An image state above a dielectric film in a pressing field

A film of thickness d = 5 and permittivity 11/9 lies on a substrate of permittivity 11/3, so v = 0.025/z + 0.12375Σ (−0.05)ⁿ⁻¹/(z + 5n) over n ≥ 1. In atomic units H = −½ d²/dz² + V on the continuum z > 0, with a hard wall at 0 and V = −v + 0.0002z. Enclose E, the third level.

Bounds are rounded outwards (lower ones down, upper ones up), and coefficients so as to raise the parabola. Gaps and percentages come from the printed numbers.

Near 0, v ≈ 0.025/z + 0.02415, and far out v ≈ (1/7)/z − (55/98)/z². Since V ≥ −(1/7)/z, the Coulomb level with two nodes, n = 3, gives E ≥ −(1/7)²/(2·3²) = −1/882. V is concave in z², so it lies below the parabola 0.000946 + 0.000002563z² that touches at z = 49. Its frequency is ω = √0.000005126, so E ≤ 0.000946 + 5.5ω ≤ 0.013399.

Some values, each from the unrounded v:
z | z·v | V | parabola
1 | 0.0451 | −0.0449 | 9.49e-4
4 | 0.0783 | −0.0188 | 9.87e-4
10 | 0.105 | −0.00845 | 0.00120
20 | 0.120 | −0.00200 | 0.00197
30 | 0.127 | 0.00178 | 0.00325
40 | 0.130 | 0.00474 | 0.00505
70 | 0.135 | 0.0121 | 0.0135
100 | 0.137 | 0.0186 | 0.0266
200 | 0.140 | 0.0393 | 0.103

Temple's E ≥ ⟨H⟩ − variance/(ρ − ⟨H⟩) needs a floor ρ under all but three levels. Counting nodes in a staircase below V gives ρ = 0.01479.

Lehmann's and Ritz's bounds from z (1 + (α − 0.025)z)exp(−αz), with a geometric sequence of α chosen afresh in each row. The moments (uncertified) are Ritz's, and the variance is that of the mixture with the highest Temple bound. Gaps are relative to the last ⟨v⟩.
functions | first α | ratio | ⟨z⟩ | ⟨v⟩ | variance | lower | upper | gap/⟨v⟩ | seconds, given the α
3 | 0.076 | 1.3 | 54.7 | 0.00384 | 8.0e-6 | 0.0091 | 0.0119 | 0.67 | 0.03
4 | 0.1 | 1.2 | 48.4 | 0.00404 | 2.2e-6 | 0.01055 | 0.01117 | 0.15 | 0.03
5 | 0.08 | 1.2 | 44.7 | 0.00430 | 1.7e-6 | 0.01065 | 0.01101 | 0.086 | 0.04
7 | 0.09 | 1.2 | 45.0 | 0.00418 | 1.6e-7 | 0.010915 | 0.010942 | 0.0064 | 0.05
10 | 0.08 | 1.2 | 44.7 | 0.00420 | 9.1e-9 | 0.0109298 | 0.0109319 | 5.0e-4 | 0.07
14 | 0.05 | 1.2 | 44.6 | 0.00420 | 5.1e-9 | 0.01093111 | 0.01093169 | 1.4e-4 | 0.09
19 | 0.03 | 1.2 | 44.6 | 0.00420 | 1.3e-10 | 0.010931585 | 0.010931614 | 6.9e-6 | 0.1

So 0.010931585 ≤ E ≤ 0.010931614. Half of the variance comes from z < 45 with three functions, and from z < 100 with 19. Relative to ⟨v⟩, the earlier lower bound falls short of the best upper one by 287% (Coulomb).

Some low levels:
level | parabola | lower | upper
1 | 0.00037 | −0.0018526 | −0.0018525
2 | 0.008324 | 0.0059445 | 0.0059447
3 | 0.013399 | 0.0109315 | 0.0109317
4 | 0.01756 | 0.0149727 | 0.0149763